Spin conditions in density-matrix bounds: the pentadienyl cation (C₅H₇⁺) with C1–C2 at 2 Å, (6e, 7o)

The model geometry is planar C2v, with these bond lengths in Å: C1–C2, C4–C5 1.36; C2–C3, C3–C4 1.40; C1–H1, C5–H7 1.08; C1–H2, C5–H6 1.08; C2–H3, C4–H5 1.08; C3–H4 1.09. Angles: C4–C3–C2 124°, C1–C2–C3 122°, H3–C2–C3 118°, H1–C1–C2 121°, H2–C1–C2 122°. Dihedrals: C4–C3–C2–C1 180°, H1–C1–C2–C3 180°. From there C1–C2 is set to 2 Å, the pieces moving rigidly. H is the Coulomb Hamiltonian of 6 electrons in the 7 natural orbitals of a CASSCF/6-31G solution, averaged equally over ³A′ and ¹A′, with 15 inner orbitals (15 a′) kept full. This finite model is defined by its integrals in double precision, and its lower bounds say nothing about the continuum.

Orbitals (Cs labels; main atomic weights):
1 (a″): π(C–C); C4 2p 40%, C3 2p 31%
2 (a′): σ(C1–C2); C2 2p 41%, C1 2p 38%
3 (a″): π(C1–C2, C2–C3); C2 2p 35%, C1 2p 31%, C5 2p 19%
4 (a″): mixed π; C1 2p 63%, C5 2p 16%
5 (a′): σ*(C1–C2); C1 2p 38%, C2 2p 32%
6 (a″): π*(C4–C5); C5 2p 42%, C4 2p 27%, C2 2p 24%
7 (a″): π*(C2–C3, C3–C4); C2/C4 2p 49%, C3 2p 46%

The determinant Φ with occupations |2211000⟩ and unpaired spins up lies at −192.8820 hartree. E is H's lowest triplet eigenvalue, in millihartree (mEh) from there, and −E will be called the correlation energy. How much does each way of imposing the spin tighten the lower bound, and can the bounds order the triplet and the singlet of this H?

Energy bounds are rounded outwards (lower ones down, upper ones up). The gaps and percentages that follow come from the printed numbers.

⟨H⟩ is linear in the one- and two-electron density matrices (the moments), so its minimum under conditions that every state obeys is a lower bound, here certified in interval arithmetic. The minimizing moments are called the optimum. With annihilators a, occupations n = a†a and their total N, ⟨B†B⟩ ≥ 0 for any linear combination B of monomials aa (D), a†a† (Q) or a†a (G). For aaa (T1) or a†aa (T2), the three-electron terms cancel in ⟨B†B + BB†⟩ ≥ 0. T2′ is ⟨B†B + CC†⟩ ≥ 0, where C is of type a†aa and B adds single annihilators to it.

Full CI (290 ³A′ functions) gives a state Ψ with the leading weights |2211000⟩ 0.887, |2011200⟩ 0.030, |1211010⟩ 0.013, |0211020⟩ 0.011, |1220010⟩ 0.0084, |2111100⟩ 0.0059 and occupations 1.921, 1.909, 0.998, 0.991, 0.090, 0.066, 0.025. Ψ proves E ≤ −84.204 and is numerically exact, so a lower bound's gap to that is its own slack. The lowest singlet (¹A′, led by |2220000⟩ 0.785, |2202000⟩ 0.089) is at most −115.942, the lowest quintet (⁵A′, led by |1211010⟩ 0.897, |1011210⟩ 0.033) is at most 107.1 and the lowest septet (⁷A′, led by |1111110⟩ 0.964, |1111101⟩ 0.034) is at most 328.2.

With only ⟨X(N − 6)⟩ = 0, for X = 1 or a†a, every spin is admitted, so the singlet caps the bound at −115.942. ⟨X(S_z − 1)⟩ = 0 admits every S ≥ 1. ⟨S²⟩ = 2 on spin-averaged moments admits mixtures, such as 5/6 singlet and 1/6 septet (5/6×0 + 1/6×12 = 2). Those trial states give 5/6×(−115.942) + 1/6×328.2 ≈ −41.9, which is above E, so this mixture does no harm. One can also fix ⟨S²⟩ together with any S_z of the triplet. In the top component, S_z = 1, which is Ψ's and has 4 ↑ and 2 ↓ electrons, ⟨S₋S₊⟩ = 2 − 1×2 = 0, so ⟨XS₊⟩ = 0 as well.

Lower bounds on E, with gaps over the correlation energy:
imposed | moments | DQG | DQG+T1 | DQG+T1+T2′ | seconds | ⟨S²⟩ at DQG
no spin | 365 | −138.4 (64%) | −125.3 (49%) | −118.4 (41%) | 0.09/0.2/1.3 | 0.06
S², averaged | 365 | −112.3 (33%) | −94.49 (12%) | −87.24 (3.6%) | 0.1/0.2/1.4 | 2.00
S_z = 1 alone | 923 | −93.87 (11%) | −86.52 (2.8%) | −84.515 (0.37%) | 0.6/1.3/7.7 | 2.03
S², S_z = 0 | 923 | −111.4 (32%) | −93.16 (11%) | −86.70 (3.0%) | 0.6/0.9/7.0 | 2.00
S², S_z = 1, S₊ | 923 | −93.67 (11%) | −86.48 (2.7%) | −84.506 (0.36%) | 0.5/1/6.8 | 2.00

The top component closes 66% of the averaged DQG gap. In a true triplet, the projection theorem gives that component's n↑, n↓ = n/2 ± 1/2 ⟨s·S⟩ for an orbital with occupation n and spin s. At the DQG optima (uncertified):
orbital | n↑, n↓ in Ψ | top component | averaged n | averaged ⟨s·S⟩ | implied n↑, n↓
1 | 0.977, 0.945 | 0.972, 0.929 | 1.887 | 0.056 | 0.972, 0.916
2 | 0.963, 0.946 | 0.957, 0.921 | 1.837 | 0.117 | 0.977, 0.860
3 | 0.975, 0.023 | 0.967, 0.043 | 1.137 | 0.874 | 1.006, 0.132
4 | 0.976, 0.015 | 0.957, 0.021 | 0.855 | 0.864 | 0.860, −0.005
5 | 0.048, 0.041 | 0.055, 0.046 | 0.122 | 0.038 | 0.080, 0.042
6 | 0.045, 0.021 | 0.064, 0.025 | 0.101 | 0.030 | 0.066, 0.036
7 | 0.016, 0.009 | 0.028, 0.014 | 0.061 | 0.021 | 0.041, 0.020
No triplet has n₃↑ = 1.006 or n₄↓ = −0.005.

With S_z = 1 alone, the DQG optimum breaks ⟨XS₊⟩ = 0 for X = a†₃↓a₃↑.
term of XS₊ | Ψ | that optimum
a†₁↑a†₃↓a₃↑a₁↓ | −0.004 | −0.003
a†₂↑a†₃↓a₃↑a₂↓ | 0.000 | 0.002
n₃↓ − n₃↑n₃↓ | 0.006 | 0.016
a†₃↓a†₄↑a₄↓a₃↑ | 0.002 | 0.005
a†₃↓a†₅↑a₅↓a₃↑ | 0.000 | 0.002
a†₃↓a†₆↑a₆↓a₃↑ | −0.005 | −0.004
a†₃↓a†₇↑a₇↓a₃↑ | 0.000 | 0.000
sum | −0.001 (0 before rounding) | 0.018

Even in the top component, the DQG optimum violates T1, for example on orbitals 1 [π(C–C)], 2 [σ(C1–C2)] and 5 [σ*(C1–C2)]. For B = a₅↑a₂↓a₁↓ (braces are anticommutators), {B†, B} = n₁↓n₂↓n₅↑ + (1−n₁↓)(1−n₂↓)(1−n₅↑) = 1 − n₁↓ − n₂↓ − n₅↑ + n₁↓n₂↓ + n₁↓n₅↑ + n₂↓n₅↑ has the mean 0.003 in Ψ, but −0.004 in that optimum. Alone, this inequality gains next to nothing.

There too, the DQG optimum violates T2, for example on orbitals 1 [π(C–C)], 2 [σ(C1–C2)] and 5 [σ*(C1–C2)]. For B = a†₁↓a₅↓a₂↑, {B†, B} = (1−n₁↓)n₂↑n₅↓ + n₁↓(1−n₂↑)(1−n₅↓) = n₁↓ − n₁↓n₂↑ − n₁↓n₅↓ + n₂↑n₅↓ has the mean 0.003 in Ψ, but −0.004 in that optimum. Alone, this inequality gains next to nothing.

With averaged moments, the DQG optimum violates T1, for example on orbitals 2 [σ(C1–C2)], 4 [mixed π] and 5 [σ*(C1–C2)]. Take B₁ = a₅↑a₄↑a₂↓ and B₂ = a₅↑a₄↓a₂↑.
rounded mean of | averaged Ψ | DQG
{B₁†, B₁} = n₂↓n₄↑n₅↑ + (1−n₂↓)(1−n₄↑)(1−n₅↑) = 1 − n₂↓ − n₄↑ − n₅↑ + n₂↓n₄↑ + n₂↓n₅↑ + n₄↑n₅↑ | 0.006 | 0.006
{B₂†, B₂} = n₂↑n₄↓n₅↑ + (1−n₂↑)(1−n₄↓)(1−n₅↑) | 0.006 | −0.006
{B₁†, B₂} = [n₅↑ + (1−n₅↑)]a†₂↓a†₄↑a₄↓a₂↑ = a†₂↓a†₄↑a₄↓a₂↑ | 0.001 | 0.021
The last column's −0.006 for B₂ is already impossible, and the cross term makes it worse. For B = B₁ − B₂, ⟨B†B + BB†⟩ = 0.006 − 0.006 − 2×0.021 = −0.042, against 0.010 in the averaged Ψ.

The singlet is bounded with averaged moments and ⟨S²⟩ = 0. With the top component's bounds and the two trial energies, that encloses its height above the triplet.
conditions | singlet ≥ | at least | at most
DQG | −137.7 | −137.7 − (−84.204) = −53.496 | −115.942 − (−93.67) = −22.272
DQG+T1 | −124.33 | −124.33 − (−84.204) = −40.126 | −115.942 − (−86.48) = −29.462
DQG+T1+T2′ | −118.35 | −118.35 − (−84.204) = −34.146 | −115.942 − (−84.506) = −31.436
DQG proves that the singlet is the lower of the two in these orbitals, and the last rung pins the splitting to a width of 2.710, or 8.5% of the trial energies' difference.